An electron in a layer with a Coulomb-like wall potential and a magnetic field: Temple and Lehmann bounds

In effective atomic units, H = −½ d²/dz² − 1/z + 0.125z² acts in the 1D continuum region 0 < z < 4, with ψ = 0 on both walls. A magnetic field B = 0.5 lies in the plane of the walls, and the momentum along them centres its parabola at z = 0. Enclose E, the lowest level.

Bounds, including intermediate ones, are rounded outwards (lower ones down, upper ones up). Gaps and percentages come from the printed numbers.

If E < ρ ≤ E₂, the second level, then (H − E)(H − ρ) ≥ 0. That gives Temple's E ≥ ⟨H⟩ − variance/(ρ − ⟨H⟩) whenever ⟨H⟩ < ρ. The term 0.125z² is at least 0. Removing the wall at z = 4 lowers every level, to the Coulomb level n = 2, so E₂ ≥ −1²/(2·2²) = −0.1250. A share 0.64 of the kinetic energy holds −1/z above its level n = 1, −0.5/0.64. The other 0.36 sees the empty cavity, whose second level exceeds 1.233, so E₂ ≥ 0.36·1.233 − 0.5/0.64 ≥ −0.3374. The tangent 1/z ≤ (1/8)/z² + 2 turns the empty cavity's Bessel order 1/2 into 0. That function's second positive zero exceeds 5.52, so E₂ ≥ 5.52²/32 − 2 ≥ −1.048. For a higher floor, a polynomial with one node whose local energy Hψ/ψ is proved to exceed 1.08 shows that E₂ does too. Rounding down, take ρ = 1.

Put z = 4x and write ψ = f(x). On 0 < x < 1,
  Hf = [−x f″ − (8 − 64x³)f]/(32x).
The measure is dx, and f needs f(0) = 0 and f(1) = 0. The first three basis functions are
  f₁ = x − x²,  Hf₁ = −3/16 + (1/4)x + 2x³ − 2x⁴
  f₂ = x² − x³,  Hf₂ = −1/16 − (1/16)x + (1/4)x² + 2x⁴ − 2x⁵
  f₃ = x³ − x⁴,  Hf₃ = −(3/16)x + (1/8)x² + (1/4)x³ + 2x⁵ − 2x⁶
i, j | ⟨fᵢ, fⱼ⟩ | ⟨fᵢ, Hfⱼ⟩ | ⟨Hfᵢ, Hfⱼ⟩
1, 1 | 1/30 | 29/3360 | 1679/80640
1, 2 | 1/60 | 59/6720 | 2671/161280
2, 2 | 1/105 | 1/126 | 13339/887040
1, 3 | 1/105 | 139/20160 | 23411/1774080
2, 3 | 1/168 | 127/20160 | 743/55440
3, 3 | 1/252 | 29/5544 | 37607/2882880

Alone, f₁ has ⟨H⟩ = 29/112 ≈ 0.2589 and variance 0.5576. Subtracting 0.5576/0.7411 ≈ 0.7524 gives E ≥ −0.494.
The 2×2 secular equation 5376ε² − 7328ε − 1163 = 0 has roots −0.14358 and 1.5067 (rounded up), so E ≤ −0.14358. Lehmann's vector, which maximizes the Temple bound, is near
  f = 3f₁ − 2f₂ = 3x − 5x² + 2x³,
  Hf = −7/16 + (7/8)x − ½x² + 6x³ − 10x⁴ + 4x⁵,
with ⟨H⟩ = 41/1392 ≈ 0.029 and variance 0.3525. Subtracting 0.3525/0.971 ≈ 0.363 gives E ≥ −0.334.
The 3×3 secular equation 50688ε³ − 209184ε² + 128328ε + 45581 = 0 has roots −0.24848, 1.1074 and 3.2680 (rounded up), so E ≤ −0.24848. Lehmann's vector is near
  f = 7f₁ − 14f₂ + 8f₃ = 7x − 21x² + 22x³ − 8x⁴,
  Hf = −7/16 + (9/8)x − (5/2)x² + 16x³ − 42x⁴ + 44x⁵ − 16x⁶,
with ⟨H⟩ = −5153/24464 ≈ −0.21064 and variance 0.10258. Subtracting 0.10258/1.2106 ≈ 0.08473 gives E ≥ −0.2954.

More polynomials close the gap, which is given relative to Δ = E₂ − E ≈ 1.34:
functions | Ritz upper | Temple with Ritz's vector | Lehmann lower | gap/Δ | seconds
1 | 0.26 | −0.50 | −0.50 | 0.57 | 0.001
2 | −0.14 | −0.47 | −0.33 | 0.14 | 0.002
3 | −0.248 | −0.302 | −0.290 | 0.031 | 0.004
4 | −0.25618 | −0.25717 | −0.25662 | 3.3e-4 | 0.005
6 | −0.256236 | −0.256285 | −0.256259 | 1.7e-5 | 0.007
8 | −0.25623723 | −0.25623784 | −0.25623747 | 1.8e-7 | 0.01
11 | −0.2562372435322 | −0.2562372435576 | −0.2562372435397 | 5.6e-12 | 0.02

The lower bound that each floor gives, with three functions:
floor | ρ | Lehmann
free atom | −0.125 | −0.7133
shared kinetic energy | −0.3374 | no bound
inverse-square tangent | −1.048 | no bound
local energy | 1.08 | −0.2862
At ρ = 1, raising the lower bound from −0.290 to −0.2562372435397 closes 80% of the 3-function gap.

Local-energy bounds on the same level as the outer wall moves:
outer wall's z | lower | upper
2.8 | −0.2249 | −0.2248
3.6 | −0.2543 | −0.2542
4 | −0.2563 | −0.2562
5.2 | −0.2569 | −0.2568